A one-dimensional cluster ABCD with contact forces

The real line holds one particle A of mass 5, one particle B of mass 1, one particle C of mass 1 and a fixed centre D. H = Σpᵢ²/2mᵢ + Σgᵢⱼδ(xᵢ − xⱼ) over six pairs (ħ = 1), where g(AB) = 1, g(AC) = −1, g(AD) = −1, g(BC) = −2, g(BD) = −1 and g(CD) = −3. Is ABCD stable, and where is the bottom E of its spectrum?

Decimal bounds, including those on the margin of stability, are rounded outwards (lower ones down, upper ones up). Percentages come from the printed bounds.

A pair of reduced mass μ has the cusp exp(−κ|x|), with κ = −μg: κ(AB) = −1 × 5/6 = −5/6, κ(AC) = 1 × 5/6 = 5/6, κ(AD) = 1 × 5 = 5, κ(BC) = 2 × 1/2 = 1, κ(BD) = 1 × 1 = 1 and κ(CD) = 3 × 1 = 3. So AC is bound at −½ × 5/6 × 1 = −5/12, AD is bound at −½ × 5 × 1 = −5/2, BC is bound at −½ × 1 × 2 = −1, BD is bound at −½ × 1 × 1 = −1/2 and CD is bound at −½ × 3 × 3 = −9/2.

Share each particle's kinetic energy equally among its attractive pairs (two for A, two for B, three for C), which then have reduced masses μ(AC) = 30/13, μ(AD) = 10, μ(BC) = 6/5, μ(BD) = 2 and μ(CD) = 3. Dropping the AB repulsion leaves E ≥ −Σμg²/2 = −2997/130 ≥ −23.0539.

Barta: E is at least the least Hψ/ψ of any positive ψ. The product ψ of the six cusps cancels every δ, and decays in each gap at the rate a = Σκ of the pairs spanning it. With vᵢ = −∂ᵢ ln ψ/mᵢ, the twelve orderings up to reflection have
ordering | a | v | Hψ/ψ = −Σ½mv² | probability
ABCD | 5, 47/6, 9 | −1, −17/6, −7/6, 0 | −259/36 | 0.0163
ABDC | 5, 47/6, 29/6 | −1, −17/6, 0, 29/6 | −655/36 | 0.0304
ACBD | 5, 49/6, 9 | −1, −19/6, −5/6, 0 | −283/36 | 0.0156
ACDB | 5, 49/6, 7/6 | −1, −19/6, 0, 7/6 | −295/36 | 0.1207
ADBC | 5, 4, 29/6 | −1, 0, −5/6, 29/6 | −523/36 | 0.0595
ADCB | 5, 4, 7/6 | −1, 0, 17/6, 7/6 | −259/36 | 0.2464
BACD | 7/6, 47/6, 9 | −7/6, −4/3, −7/6, 0 | −209/36 | 0.0699
BADC | 7/6, 47/6, 29/6 | −7/6, −4/3, 0, 29/6 | −605/36 | 0.1302
BCAD | 7/6, 4, 9 | −7/6, −17/6, −1, 0 | −259/36 | 0.1369
BDAC | 7/6, 49/6, 29/6 | −7/6, 0, 2/3, 29/6 | −485/36 | 0.1249
CABD | 29/6, 49/6, 9 | −29/6, −2/3, −5/6, 0 | −473/36 | 0.0162
CBAD | 29/6, 4, 9 | −29/6, 5/6, −1, 0 | −523/36 | 0.0330
The least value, in ABDC, proves E ≥ −655/36 ≥ −18.1945. The probabilities go as 1/Πa, and averaging with their unrounded values gives E ≤ −10.3722.

The v need not be a gradient. Squaring ∂ᵢ + mᵢvᵢ proves E ≥ −max Σ½mv² whenever the separation speeds of two neighbours, before and after their exchange, add up to at least −2g: −2 for AB, 2 for AC, 2 for AD, 4 for BC, 2 for BD and 6 for CD. The centre D keeps v = 0. The optimum rounds to this, with v reversed and negated in mirror images.
ordering | v | Σ½mv²
ABCD | −1.09, −3.25, −2.39, 0 | 11.10755
ABDC | −0.71, −2.59, 0, 3.61 | 11.13035
ACBD | −1.49, −3.34, −0.2, 0 | 11.14805
ACDB | −1.48, −2.86, 0, 1.8 | 11.1858
ADBC | −0.99, 0, −0.59, 4.13 | 11.15275
ADCB | −1.14, 0, 3.14, 2.42 | 11.107
BACD | −1.82, −1.66, −2.28, 0 | 11.1444
BADC | −1.08, −1.2, 0, 3.72 | 11.1024
BCAD | −2.56, −3.48, −0.86, 0 | 11.181
BDAC | −1.27, 0, 0.8, 4.18 | 11.14265
CABD | −4.46, −0.61, −0.73, 0 | 11.1425
CBAD | −4.05, 0.87, −1.01, 0 | 11.12995
In BADC, for instance, BA has −0.12 − 1.88 = −2 with ABDC, AD has 1.2 + 0.8 = 2 with BDAC and DC has 3.72 + 2.28 = 6 with BACD. Hence E ≥ −11.1858.

For an upper bound, let the rate in a gap depend freely on the two groups that it separates: a = 5.6 for A–BCD, 1.7 for B–ACD, 4.3 for C–ABD, 9.8 for D–ABC, 8 for AB–CD, 8.6 for AC–BD and 4.6 for AD–BC.
ordering | probability, rounded to sum to 1 | v | Σ½mv² | contacts Σga
ABCD | 0.0198 | −1.12, −2.4, −1.8, 0 | 7.636 | 5.6 − 16 − 29.4 = −39.8
ABDC | 0.0451 | −1.12, −2.4, 0, 4.3 | 15.26 | 5.6 − 8 − 12.9 = −15.3
ACBD | 0.0184 | −1.12, −3, −1.2, 0 | 8.356 | −5.6 − 17.2 − 9.8 = −32.6
ACDB | 0.1061 | −1.12, −3, 0, 1.7 | 9.081 | −5.6 − 25.8 − 1.7 = −33.1
ADBC | 0.0784 | −1.12, 0, 0.3, 4.3 | 12.43 | −5.6 − 4.6 − 8.6 = −18.8
ADCB | 0.1983 | −1.12, 0, 2.9, 1.7 | 8.786 | −5.6 − 13.8 − 3.4 = −22.8
BACD | 0.0652 | −1.7, −1.26, −1.8, 0 | 7.034 | 1.7 − 8 − 29.4 = −35.7
BADC | 0.1485 | −1.7, −1.26, 0, 4.3 | 14.66 | 1.7 − 8 − 12.9 = −19.2
BCAD | 0.1133 | −1.7, −2.9, −1.04, 0 | 8.354 | −3.4 − 4.6 − 9.8 = −17.8
BDAC | 0.1381 | −1.7, 0, 0.86, 4.3 | 12.54 | −1.7 − 8.6 − 4.3 = −14.6
CABD | 0.0240 | −4.3, −0.86, −1.2, 0 | 11.81 | −4.3 + 8.6 − 9.8 = −5.5
CBAD | 0.0448 | −4.3, −0.3, −1.04, 0 | 11.99 | −8.6 + 4.6 − 9.8 = −13.8
The unrounded entries give E ≤ −10.7383, and sums of 3, 8 and 24 such functions give −10.7749, −10.8341 and −10.8586 (0.67 s).

Against E ≤ −10.8586, relative gaps are 112% for shared kinetic energy, 68% for Barta and 2.6% for the unrounded v, whose bound is −11.1360 (20 ms). Dropping the AB repulsion lowers that to −12.369. Uncertified, the optimum's multipliers (and the trial state) give probability 0.164 (0.186) to ADCB, 0.180 (0.165) to BADC and 0.157 (0.147) to BDAC, the trial state's three likeliest orderings, while ⟨δ⟩ is 0.95 (1.08) for AB, 2.62 (2.49) for AC, 5.38 (5.49) for AD, 1.57 (1.41) for BC, 1.40 (1.48) for BD and 3.56 (3.50) for CD.

The same bound on the fragments gives thresholds of at least −9.2424 for B + ACD, at least −7.5039 for A + BCD, −9/2 for AB + CD, −7/2 for AD + BC, at least −2.5192 for C + ABD, at least −1.3871 for D + ABC and −11/12 for AC + BD. So ABCD is stable, by at least 1.6162, or about 15% of |E|.